A triangle in the magnetic field B = 3

The vertices are (0, 0), (4, 1) and (0, 3). Bound the lowest eigenvalue λ₁ of the continuum (−i∇ − A)², with curl A = B and hard walls.

Bounds, including that on |A|, are rounded outwards (lower ones down, upper ones up). Percentages come from the printed bounds.

The flux is 3×6/2π = 2.86 quanta. Take A = B(−0.6y + 0.9, 0.4x − 0.6).

corner | A/B | squared
(0, 0) | (0.9, −0.6) | 1.17
(4, 1) | (0.3, 1) | 1.09
(0, 3) | (−0.9, −0.6) | 1.17

So |A| ≤ 1.09B, and by the triangle inequality no √λₙ moves faster than 1.09 per unit of B. If the bound so carried for level n exceeds Ritz value n − 1, Lehmann–Goerisch restores tight lower bounds below n. Each step thus spends at least one level. At B = 0, where Lehmann–Goerisch starts the chain from Liu's bound on a higher level, 4.0031 ≤ λ₁ ≤ 4.0032. Each row carries one bound to the next field, checks it against the Ritz value below it, and encloses λ₁ there.

at the old B | new B | carried bound | Ritz | λ₁
λ₂₄ ≥ 63.63 | 0.06 | (√63.63 − 0.0654)² ≥ 62.59 | λ₂₃ ≤ 61.81 | 4.003 to 4.004
λ₂₃ ≥ 61.30 | 0.14 | (√61.30 − 0.0872)² ≥ 59.94 | λ₂₂ ≤ 59.24 | 4.004 to 4.005
λ₂₂ ≥ 58.86 | 0.18 | (√58.86 − 0.0436)² ≥ 58.19 | λ₂₁ ≤ 57.39 | 4.005 to 4.006
λ₂₁ ≥ 56.86 | 0.2 | (√56.86 − 0.0218)² ≥ 56.53 | λ₂₀ ≤ 55.70 | 4.006 to 4.007
λ₂₀ ≥ 55.13 | 0.4 | (√55.13 − 0.218)² ≥ 51.94 | λ₁₉ ≤ 51.36 | 4.015 to 4.016
λ₁₉ ≥ 51.07 | 0.58 | (√51.07 − 0.1962)² ≥ 48.30 | λ₁₈ ≤ 47.85 | 4.029 to 4.030
λ₁₇ ≥ 46.90 | 0.7 | (√46.90 − 0.1308)² ≥ 45.12 | λ₁₆ ≤ 44.66 | 4.041 to 4.042
λ₁₆ ≥ 44.46 | 0.76 | (√44.46 − 0.0654)² ≥ 43.59 | λ₁₅ ≤ 43.38 | 4.048 to 4.049
λ₁₅ ≥ 43.04 | 0.98 | (√43.04 − 0.2398)² ≥ 39.95 | λ₁₄ ≤ 39.71 | 4.078 to 4.079
λ₁₄ ≥ 39.58 | 1.12 | (√39.58 − 0.1526)² ≥ 37.68 | λ₁₃ ≤ 37.37 | 4.101 to 4.102
λ₁₃ ≥ 37.30 | 1.34 | (√37.30 − 0.2398)² ≥ 34.42 | λ₁₂ ≤ 34.06 | 4.143 to 4.144
λ₁₂ ≥ 33.99 | 1.44 | (√33.99 − 0.109)² ≥ 32.73 | λ₁₁ ≤ 32.38 | 4.165 to 4.166
λ₁₁ ≥ 32.33 | 1.66 | (√32.33 − 0.2398)² ≥ 29.66 | λ₁₀ ≤ 29.42 | 4.218 to 4.219
λ₁₀ ≥ 29.38 | 1.78 | (√29.38 − 0.1308)² ≥ 27.97 | λ₉ ≤ 27.65 | 4.250 to 4.251
λ₉ ≥ 27.62 | 2.08 | (√27.62 − 0.327)² ≥ 24.28 | λ₈ ≤ 24.07 | 4.339 to 4.340
λ₈ ≥ 24.04 | 2.22 | (√24.04 − 0.1526)² ≥ 22.56 | λ₇ ≤ 22.35 | 4.385 to 4.386
λ₇ ≥ 22.33 | 2.52 | (√22.33 − 0.327)² ≥ 19.34 | λ₆ ≤ 19.13 | 4.493 to 4.494
λ₆ ≥ 19.11 | 2.82 | (√19.11 − 0.327)² ≥ 16.35 | λ₅ ≤ 16.24 | 4.614 to 4.615
λ₅ ≥ 16.23 | 3 | (√16.23 − 0.1962)² ≥ 14.68 | λ₄ ≤ 14.18 | 4.69257 to 4.69259

After 19 steps with 676 quintic functions (4.2 s), 4.69257 ≤ λ₁ ≤ 4.69259, a width of 0.0029% of the magnetic shift, which is about 4.69259 − 4.0031 = 0.68949. Also 7.651 ≤ λ₂ ≤ 7.652 and 10.79 ≤ λ₃ ≤ 10.80. The Landau bound λ₁ ≥ B reaches 64% of λ₁, and the diamagnetic bound, which is the field-free 4.0031, reaches 85%. Uncertified, the field-free state has the position covariance C ≈ [0.219, −0.017; −0.017, 0.144], so its shift B² det C/tr C ≈ 0.775 in the best linear gauge is 1.12 times the true one.